He₄⁷⁺ as a flat trigonal pyramid: a lower bound from the local energy of a combination of Slater functions

An electron moves around these fixed nuclei, with positions (x, y, z) in bohr:
  1: charge 2 at (0, 0, 0.54)
  2: charge 2 at (1.66, 0, −0.18)
  3: charge 2 at (−0.83, 1.43, −0.18)
  4: charge 2 at (−0.83, −1.43, −0.18)
E is the ground-state energy. In atomic units, without the constant repulsion between the nuclei, H = −∇²/2 + V, where V is the sum over the nuclei of −(charge)/(distance from the nucleus). Write Δ for ∇².
A variational calculation with many Gaussians gives E ≈ −5.437 (computed). The task is to prove a lower bound without a basis set.

Terms that are alike share a coefficient, and are written as sums:
  Σ is over all the nuclei
  Σ_A is over nucleus 1
  Σ_B is over nuclei 2, 3 and 4
  Σ_K is over the pairs (1, 2), (1, 3) and (1, 4), 1.8 apart
Inside a sum, a is the electron's distance from the first nucleus and b from the second. So |∇a| = 1 and Δa = 2/a, and c = ∇a·∇b is the cosine of the angle between the directions to the two nuclei. Also r² = x² + y² + z².

For a positive function P, which may have cusps but no kink across a surface, the local energy of φ = P is
  W = Hφ/φ = V − ΔP/(2P).
For any state ψ, integration by parts gives ⟨ψ|H − W|ψ⟩ = ∫|∇ψ − ψ∇φ/φ|²/2 ≥ 0, so E ≥ inf W (Barta's inequality). If P is a linear combination of fixed functions, W ≥ a given bound is one linear constraint on the coefficients for each point, so the best bound comes from linear programs, and needs no integrals. Only a few constraints are active. Adding a multiple of f to P changes W at the rate ((V − W)f − Δf/2)/P. The sum of these rates, weighted by the active constraints' Lagrange multipliers, is the rate at which the best bound starts to change, so it gives the coefficient's sign. The exception is an f that outgrows P far away, as a negative coefficient would then make P negative. Limits are for ε → 0⁺. Where W diverges, the constraint is that its leading coefficient is not negative, and the rates are those of that coefficient. The rates use the printed coefficients. Multipliers and optimized values are only computed. The multipliers add up to 1, apart from those where W diverges, and negligible ones are left out. “Proved” means that P > 0 and W ≥ the bound were verified for all configurations by interval arithmetic on boxes, with 1/r as a coordinate far away, and with each pole bounded through its coefficient. Proved bounds are rounded down, and the gaps and their percentages come from the bounds and E as printed.

Far away, W tends to −k²/2 if P falls off as exp(−kr), so the bound can only approach E if k ≤ √(−2E) ≈ 3.30. Start with equal orbitals on all the nuclei, P = Σ(exp(−2.8a)). At a nucleus, W has a pole with coefficient 2.8/P minus the charge. For one nucleus of each kind:
  nucleus 1: P ≈ 1.019, coefficient 0.748
  nucleus 2: P ≈ 1.007, coefficient 0.781
No pole is negative, and E ≥ −7.17 is proved, which leaves a gap of 1.7 to the computed E. W is lowest at (−0.3, 0.6, −0.1), 0.93 from nucleus 1, which is constraint (1).

Each new term comes from a scan of simple ones, with exponents and constants sized from the variational calculation. Every candidate in turn is added, with all the coefficients roughly optimized, and is set aside if that fails or makes them very large. One of the rest is picked by how close its bound comes to the computed E, with a penalty for a long formula. The other candidates shown are sampled afterwards, favouring those that gain, but leaving out any that beat it or nearly tie. Pairs of the candidates shown are tried too, though some may be skipped. A pair is kept only if it looks clearly better than those tried that include the term picked and have no tiny coefficient. The search also tries dropping a term that it added earlier. These tries are reported only when they are adopted.

Round 1. About 55 candidates are tried for a term βf, including these:
  f = z exp(−2.8√(0.5 + r²))/(0.5 + r²), Δf = (−14z/((0.5 + r²)√(0.5 + r²)) − 10z/(0.5 + r²)² + 7.84r²z/(0.5 + r²)² + 14r²z/((0.5 + r²)²√(0.5 + r²)) + 8r²z/(0.5 + r²)³) exp(−2.8√(0.5 + r²)).
  f = Σ_K((a + b)² exp(−1.4a − 1.4b)), Δf = Σ_K((4(a + b)/a − 2.8(a + b)²/a + 4(a + b)/b − 2.8(a + b)²/b + 4(1 + c) − 11.2(1 + c)(a + b) + 3.92(1 + c)(a + b)²) exp(−1.4a − 1.4b)). It outgrows P far away, so β ≥ 0.
  f = Σ_K(exp(−1.4a − 1.4b)), Δf = Σ_K((−2.8/a − 2.8/b + 3.92(1 + c)) exp(−1.4a − 1.4b)).
  f = Σ_K((b − a) exp(−2.8b)), Δf = Σ_K((−2/a + 2/b − 11.2 + 5.6a/b − 7.84a + 7.84b + 5.6c) exp(−2.8b)).
With all the coefficients optimized again:
  f | rate at (1) | best β | bound
  z exp(−2.8√(0.5 + r²))/(0.5 + r²) | −0.29 | no gain (meaning under about 1% of what is left to gain)
  Σ_K((a + b)² exp(−1.4a − 1.4b)) | 6.5 | 0.34 | −6.35
  Σ_K(exp(−1.4a − 1.4b)) | 1.8 | 3.5 | −6.02
  Σ_K((b − a) exp(−2.8b)) | 2.2 | 0.32 | −6.84
Keep Σ_K(exp(−1.4a − 1.4b)), so that P = Σ(exp(−2.8a)) + β Σ_K(exp(−1.4a − 1.4b)).
With β = 3.5, E ≥ −6.03 is proved, which leaves a gap of 0.59.
At the optimum, the active constraints are:
  (1) (0, 0, −0.7), 1.2 from nucleus 1: multiplier 0.59
  (2) (0, 0, 1), 0.46 from nucleus 1: multiplier 0.41

Round 2. About 55 candidates are tried for a term γf, including these:
  f = Σ_K((b² − a²) exp(−4b)), Δf = Σ_K((8a²/b − 24b − 16a² + 16ac + 16b²) exp(−4b)).
  f = Σ_A(a² exp(−4a)), Δf = Σ_A((6 − 24a + 16a²) exp(−4a)).
  f = Σ_K(exp(−0.56a − 2.24b)), Δf = Σ_K((−1.12/a − 4.48/b + 0.3136(17 + 8c)) exp(−0.56a − 2.24b)).
  f = Σ_K(exp(−2.24a − 0.56b)), Δf = Σ_K((−4.48/a − 1.12/b + 0.3136(17 + 8c)) exp(−2.24a − 0.56b)).
  f = Σ_K(exp(−2.8b)/(0.5 + a)), Δf = Σ_K((−5.6/(b(0.5 + a)) + 7.84/(0.5 + a) − 2/(a(0.5 + a)²) + 5.6c/(0.5 + a)² + 2/(0.5 + a)³) exp(−2.8b)).
  f = Σ_A(a² exp(−10a)), Δf = Σ_A((6 − 60a + 100a²) exp(−10a)).
With all the coefficients optimized again:
  f | rates at (1), (2) | weighted sum | best γ | bound
  Σ_K((b² − a²) exp(−4b)) | 0.052, −0.021 | 0.022 | no gain
  Σ_A(a² exp(−4a)) | 0.033, 0.15 | 0.081 | 0.23 | −6.01
  Σ_K(exp(−0.56a − 2.24b)) | −0.050, −0.095 | −0.068 | −1.6 | −5.90
  Σ_K(exp(−2.24a − 0.56b)) | 0.010, 0.27 | 0.12 | 5.1 | −5.89
  Σ_K(exp(−2.8b)/(0.5 + a)) | −0.11, −0.075 | −0.096 | −1.5 | −5.86
  Σ_A(a² exp(−10a)) | −0.00078, −0.00084 | −0.00080 | no gain
Keep Σ_K(exp(−2.8b)/(0.5 + a)), so that P = Σ(exp(−2.8a)) + β Σ_K(exp(−1.4a − 1.4b)) + γ Σ_K(exp(−2.8b)/(0.5 + a)).
With γ = −1.47 and β = 3.1, E ≥ −5.87 is proved, which leaves a gap of 0.43.
At the optimum, the active constraints are:
  (1) (0, 0, −0.6), 1.1 from nucleus 1: multiplier 0.56
  (2) (0, 0, 1.1), 0.56 from nucleus 1: multiplier 0.39
  (3) (−0.72, 1.24, −0.1), 0.23 from nucleus 3: multiplier 0.05

Round 3. About 50 candidates are tried for a term δf, including these:
  f = Σ_A(exp(−4a)), Δf = Σ_A((16 − 8/a) exp(−4a)).
  f = exp(−4√(1 + r²)), Δf = (16r²/(1 + r²) + 4r²/((1 + r²)√(1 + r²)) − 12/√(1 + r²)) exp(−4√(1 + r²)).
  f = Σ_K(exp(−2.8a)/(0.5 + b)), Δf = Σ_K((−5.6/(a(0.5 + b)) + 7.84/(0.5 + b) − 2/(b(0.5 + b)²) + 5.6c/(0.5 + b)² + 2/(0.5 + b)³) exp(−2.8a)).
  f = Σ_K(ab exp(−1.4a − 1.4b)), Δf = Σ_K((2a/b + 2b/a − 2.8a(2 + c) − 2.8b(2 + c) + 2c + 3.92ab(1 + c)) exp(−1.4a − 1.4b)). It outgrows P far away, so δ ≥ 0.
  f = Σ_K(exp(−2.8a − 1.4b)), Δf = Σ_K((−5.6/a − 2.8/b + 1.96(5 + 4c)) exp(−2.8a − 1.4b)).
  f = Σ_K((a + b) exp(−1.4a − 1.4b)), Δf = Σ_K((2/a − 2.8(a + b)/a + 2/b − 2.8(a + b)/b − 5.6(1 + c) + 3.92(1 + c)(a + b)) exp(−1.4a − 1.4b)). It outgrows P far away, so δ ≥ 0.
  f = z exp(−2.8√(1 + r²))/(1 + r²), Δf = (−14z/((1 + r²)√(1 + r²)) − 10z/(1 + r²)² + 7.84r²z/(1 + r²)² + 14r²z/((1 + r²)²√(1 + r²)) + 8r²z/(1 + r²)³) exp(−2.8√(1 + r²)).
With all the coefficients optimized again:
  f | rates at (1), (2), (3) | weighted sum | best δ | bound
  Σ_A(exp(−4a)) | −0.19, −0.35, −0.048 | −0.25 | −0.15 | −5.83
  exp(−4√(1 + r²)) | 0.14, −0.010, −0.017 | 0.074 | 1.3 | −5.83
  Σ_K(exp(−2.8a)/(0.5 + b)) | −0.29, −0.064, −0.14 | −0.19 | −0.30 | −5.80
  Σ_K(ab exp(−1.4a − 1.4b)) | 0.76, 0.12, −1.3 | 0.41 | 0.17 | −5.83
  Σ_K(exp(−2.8a − 1.4b)) | −0.10, −0.17, 0.012 | −0.12 | −0.77 | −5.77
  Σ_K((a + b) exp(−1.4a − 1.4b)) | 0.67, 0.13, −0.78 | 0.39 | 0.33 | −5.79
  z exp(−2.8√(1 + r²))/(1 + r²) | −0.54, 0.012, 0.0034 | −0.30 | −0.46 | −5.82
Keep Σ_K(exp(−2.8a − 1.4b)), so that P = Σ(exp(−2.8a)) + β Σ_K(exp(−1.4a − 1.4b)) + γ Σ_K(exp(−2.8b)/(0.5 + a)) + δ Σ_K(exp(−2.8a − 1.4b)).
With δ = −0.8, γ = −1.4 and β = 3.3, E ≥ −5.79 is proved, which leaves a gap of 0.35.

Round 4. So far k = 2.8. Try other values in P = Σ(exp(−ka)) + β Σ_K(exp(−0.5ka − 0.5kb)) + γ Σ_K(exp(−kb)/(0.5 + a)) + δ Σ_K(exp(−ka − 0.5kb)), optimizing the coefficients for each:
  k = 2.3: −5.80
  k = 2.6: −5.76
  k = 2.8: −5.77
  k = 3: −5.96
  k = 3.2: −6.32
Keep k = 2.6, so that P = Σ(exp(−2.6a)) + β Σ_K(exp(−1.3a − 1.3b)) + γ Σ_K(exp(−2.6b)/(0.5 + a)) + δ Σ_K(exp(−2.6a − 1.3b)).
With δ = 0.08, γ = −1.2 and β = 2.4, E ≥ −5.77 is proved, which leaves a gap of 0.33.
At the optimum, the active constraints are:
  (1) (0, 0, −0.02), 0.56 from nucleus 1: multiplier 0.8
  (2) (0, 0, 0.84), 0.30 from nucleus 1: multiplier 0.13
  (3) (−0.7, 1.2, −0.1), 0.28 from nucleus 3: multiplier 0.07

Round 5. About 50 candidates are tried for a term ηf, including these:
  f = Σ_B(a² exp(−4a)), Δf = Σ_B((6 − 24a + 16a²) exp(−4a)).
  f = Σ_A(a exp(−4a)), Δf = Σ_A((2/a − 16 + 16a) exp(−4a)).
  f = exp(−4√(1 + r²)).
  f = r² exp(−2.6√(0.5 + r²)), Δf = (6 + 6.76r⁴/(0.5 + r²) + 2.6r⁴/((0.5 + r²)√(0.5 + r²)) − 18.2r²/√(0.5 + r²)) exp(−2.6√(0.5 + r²)). It outgrows P far away, so η ≥ 0.
  f = r² exp(−2.6√(1 + r²)), Δf = (6 + 6.76r⁴/(1 + r²) + 2.6r⁴/((1 + r²)√(1 + r²)) − 18.2r²/√(1 + r²)) exp(−2.6√(1 + r²)). It outgrows P far away, so η ≥ 0.
With all the coefficients optimized again:
  f | rates at (1), (2), (3) | weighted sum | best η | bound
  Σ_B(a² exp(−4a)) | −0.055, −0.037, −0.45 | −0.080 | −0.71 | −5.73
  Σ_A(a exp(−4a)) | 0.16, 0.38, −0.054 | 0.17 | 0.055 | −5.75
  exp(−4√(1 + r²)) | 0.13, −0.021, −0.015 | 0.10 | 1.6 | −5.67
  r² exp(−2.6√(0.5 + r²)) | −0.75, −0.13, −0.24 | −0.63 | no gain
  r² exp(−2.6√(1 + r²)) | −0.35, −0.087, −0.16 | −0.30 | no gain
Keep exp(−4√(1 + r²)), so that P = Σ(exp(−2.6a)) + β Σ_K(exp(−1.3a − 1.3b)) + γ Σ_K(exp(−2.6b)/(0.5 + a)) + δ Σ_K(exp(−2.6a − 1.3b)) + η exp(−4√(1 + r²)).
With η = 1.5, δ = 0.08, γ = −0.97 and β = 1.85, E ≥ −5.68 is proved, which leaves a gap of 0.24.
At the optimum, the active constraints are:
  (1) (−0.4, 0, 0.36), 0.44 from nucleus 1: multiplier 0.51
  (2) (−0.01, 0, 0.96), 0.42 from nucleus 1: multiplier 0.28
  (3) (−0.6, 1, −0.1), 0.49 from nucleus 3: multiplier 0.14
  (4) (−0.75, 0, −0.49), 1.3 from nucleus 1: multiplier 0.07

Round 6. The term Σ_K(exp(−2.6a − 1.3b)) now adds little, as the others alone can reach −5.677.
Drop it, so that P = Σ(exp(−2.6a)) + β Σ_K(exp(−1.3a − 1.3b)) + γ Σ_K(exp(−2.6b)/(0.5 + a)) + η exp(−4√(1 + r²)).
With η = 2, γ = −1 and β = 1.93, E ≥ −5.68 is proved, which leaves a gap of 0.24.
At the optimum, the active constraints are:
  (1) (−0.36, 0, 0.39), 0.39 from nucleus 1: multiplier 0.86
  (2) (−0.6, 1, −0.1), 0.49 from nucleus 3: multiplier 0.14

Round 7. About 50 candidates are tried for a term δf, including these:
  f = Σ_B(exp(−2.6a)), Δf = Σ_B((6.76 − 5.2/a) exp(−2.6a)).
  f = Σ_A(exp(−2.6a)/(2 + a)), Δf = Σ_A((−5.2/(a(2 + a)) + 6.76/(2 + a) − 2/(a(2 + a)²) + 5.2/(2 + a)² + 2/(2 + a)³) exp(−2.6a)).
  f = Σ_A(exp(−2.6a)/(0.5 + a)), Δf = Σ_A((−5.2/(a(0.5 + a)) + 6.76/(0.5 + a) − 2/(a(0.5 + a)²) + 5.2/(0.5 + a)² + 2/(0.5 + a)³) exp(−2.6a)).
  f = Σ_K((b − a) exp(−2.6b)), Δf = Σ_K((−2/a + 2/b − 10.4 + 5.2a/b − 6.76a + 6.76b + 5.2c) exp(−2.6b)).
With all the coefficients optimized again:
  f | rates at (1), (2) | weighted sum | best δ | bound
  Σ_B(exp(−2.6a)) | −0.22, 0.25 | −0.15 | −0.51 | −5.628
  Σ_A(exp(−2.6a)/(2 + a)) | 0.042, −0.091 | 0.023 | 0.22 | −5.674
  Σ_A(exp(−2.6a)/(0.5 + a)) | −0.50, −0.20 | −0.46 | −0.022 | −5.668
  Σ_K((b − a) exp(−2.6b)) | −0.037, 2.6 | 0.33 | 0.081 | −5.659
Keep Σ_B(exp(−2.6a)), so that P = Σ(exp(−2.6a)) + β Σ_K(exp(−1.3a − 1.3b)) + γ Σ_K(exp(−2.6b)/(0.5 + a)) + η exp(−4√(1 + r²)) + δ Σ_B(exp(−2.6a)).
With δ = −0.5, η = 2, γ = −0.47 and β = 1.63, E ≥ −5.632 is proved, which leaves a gap of 0.20.

So far, P = Σ(exp(−2.6a)) + 1.63 Σ_K(exp(−1.3a − 1.3b)) − 0.47 Σ_K(exp(−2.6b)/(0.5 + a)) + 2 exp(−4√(1 + r²)) − 0.5 Σ_B(exp(−2.6a))
gives E ≥ −5.632. The gap is 3.6% of the binding energy, −E.

The search went further. Those steps are left out, as each gained little or was not proved, but they did lead to a better bound. The best one proved is E ≥ −5.609, which leaves a gap of 0.17, and comes from
  P = Σ(exp(−2.6a)) + 1.66 Σ_K(exp(−1.3a − 1.3b)) − 0.47 Σ_K(exp(−2.6b)/(0.5 + a)) + 1.3 exp(−4√(1 + r²)) − 0.55 Σ_B(exp(−2.6a)) − 0.2 Σ_B(a² exp(−4a)).